The scattering parameter of the finite-range potential r(1 − r) in two dimensions, |m| = 1, bounded by its Born series

In the continuum in two dimensions, H = −∇² + g v(r) (ħ = 1, mass ½), with v(r) = r(1 − r) for r < 1 and v = 0 beyond. At zero energy and |m| = 1 the radial function R approaches r − a/r. How tightly do N Born terms confine a at g = 50 and g = −31, and what changes with |m| = 2?

Bounds are rounded outwards (lower ones down, upper ones up), as is the limit on the eigenvalues x, but coefficients in formulas go to the nearest. Percentages, except shares of μ, come from the printed numbers.

Expand R/r = Σ(−g)ⁿfₙ from the free solution f₀ = 1. Later orders are bounded and solve −fₙ₊₁″ − 3fₙ₊₁′/r = v fₙ with fₙ₊₁′(1) = −2fₙ₊₁(1). Then a = m₀g − m₁g² + m₂g³ − …, with mₙ = fₙ₊₁(1).

v f₀ = r − r²
f₁ = 1/24 − r³/15 + r⁴/24
m₀ = 1/60 ≈ 0.01666667
v f₁ = r/24 − r²/24 − r⁴/15 + 13r⁵/120 − r⁶/24
f₂ = 53/40320 − r³/360 + r⁴/576 + r⁶/720 − 13r⁷/7560 + r⁸/1920
m₁ = 1/2160 ≈ 0.0004629630
v f₂ = 53r/40320 − 53r²/40320 − r⁴/360 + 13r⁵/2880 − r⁶/576 + r⁷/720 − 47r⁸/15120 + 271r⁹/120960 − r¹⁰/1920
f₃ = 6239/159667200 − 53r³/604800 + 53r⁴/967680 + r⁶/17280 − 13r⁷/181440 + r⁸/46080 − r⁹/71280 + 47r¹⁰/1814400 − 271r¹¹/17297280 + r¹²/322560
m₂ = 109/8108100 ≈ 0.00001344335
m₃ ≈ 3.929818×10⁻⁷, m₄ ≈ 1.150099×10⁻⁸, m₅ ≈ 3.366569×10⁻¹⁰, m₆ ≈ 9.854981×10⁻¹²

These are moments of a positive measure μ on the eigenvalues x of the Birman–Schwinger kernel K = √v (−∇²)⁻¹ √v, and a = ∫ g dμ/(1 + gx). Here Tr K = 1/24 ≈ 0.041667 and Tr K² = 1/1120 ≈ 0.00089286, which exceeds each x², so 0 < x < 1/33. For g > −33, Jensen's inequality for dμ shows that (g/60)/(1 + g/36) is below a for repulsion and above it for attraction. For x dμ it gives a ≤ g/60 − (g²/2160)/(1 + 436g/15015). For (1 − 33x)dμ, whose mean is (m₁ − 33m₂)/(m₀ − 33m₁) = 19/1365, it gives a ≥ (91g/35424)/(1 + 19g/1365) + (2497g/177120)/(1 + g/33). With m₀m₂ − m₁² = 227/23351328000, m₀m₃ − m₁m₂ ≈ 3.2593×10⁻¹⁰ and m₁m₃ − m₂² ≈ 1.2124×10⁻¹², the two-point Gauss rule sharpens the first formula to (g/60 + 1997g²/20838600)/(1 + 7763g/231540 + 0.000124724g²). Decimals are shown rounded, while these formulas, the Born sums and the bounds use unrounded ones. The tables use such rules for N moments, fixing nodes at the ends of the range as needed (Radau, Lobatto), and gaps are relative to a as found by direct integration.

At g = 50 the series diverges, its radius being below m₀/m₁ ≈ 36.00:
N | Born sum | lower | upper | gap
1 | 0.8333 | 0.331 | 0.834 | 140%
2 | −0.3241 | 0.348 | 0.374 | 7.2%
3 | 1.356 | 0.3559 | 0.3613 | 1.5%
4 | −1.100 | 0.359050 | 0.36010 | 0.29%
5 | 2.494 | 0.359077 | 0.3591162 | 0.011%
6 | −2.766 | 0.359111276 | 0.3591141 | 0.00079%
Direct integration (uncertified) gives 0.359111375, so the upper bound has 94% of the slack at N = 4.

At g = −31 the sector has no bound state, since 31 < 33:
N | Born sum | lower | upper | gap
1 | −0.5167 | −8.53 | −0.51 | 152%
2 | −0.9616 | −7.86 | −3.72 | 78%
3 | −1.362 | −7.36 | −4.97 | 45%
4 | −1.725 | −6.65 | −5.2741 | 26%
5 | −2.054 | −5.41 | −5.28287 | 2.4%
6 | −2.353 | −5.2906 | −5.2833692 | 0.14%
7 | −2.624 | −5.28350 | −5.28337688 | 0.0023%
Direct integration (uncertified) gives −5.28337709, so the four-term sum misses by 67% and the Gauss rule by 0.18%.

With |m| = 2, R approaches r² − a/r², R/r² = Σ(−g)ⁿfₙ, f₀ = 1 and −fₙ₊₁″ − 5fₙ₊₁′/r = v fₙ with fₙ₊₁′(1) = −4fₙ₊₁(1):
v f₀ = r − r²
f₁ = 1/48 − r³/21 + r⁴/32
m₀ = 1/224 ≈ 0.004464286
v f₁ = r/48 − r²/48 − r⁴/21 + 53r⁵/672 − r⁶/32
f₂ = 131/451584 − r³/1008 + r⁴/1536 + r⁶/1260 − 53r⁷/51744 + r⁸/3072
m₁ = 13/295680 ≈ 0.00004396645
m₂ ≈ 4.832792×10⁻⁷, m₃ ≈ 5.451278×10⁻⁹
Now Tr K = 1/48 ≈ 0.020833 and Tr K² = 11/75264 ≈ 0.00014615, so 0 < x < 1/82. For g > −82, 0.00146605g/(1 + 0.00504933g) + 0.00299824g/(1 + g/82) ≤ a ≤ g/224 − (13g²/295680)/(1 + 69907g/6359808). At g = 50 that is 0.15165 ≤ a ≤ 0.15229, around the integrated 0.1519713, a gap of 0.42% instead of 1.5%. The Gauss rule (g/224 + 0.0000174541g²)/(1 + 0.0137582g + 0.0000272428g²) gives a ≥ 0.1519629. Numerically, the largest x is 1/87.78 instead of 1/34.16, and its share of μ 82% instead of 94%.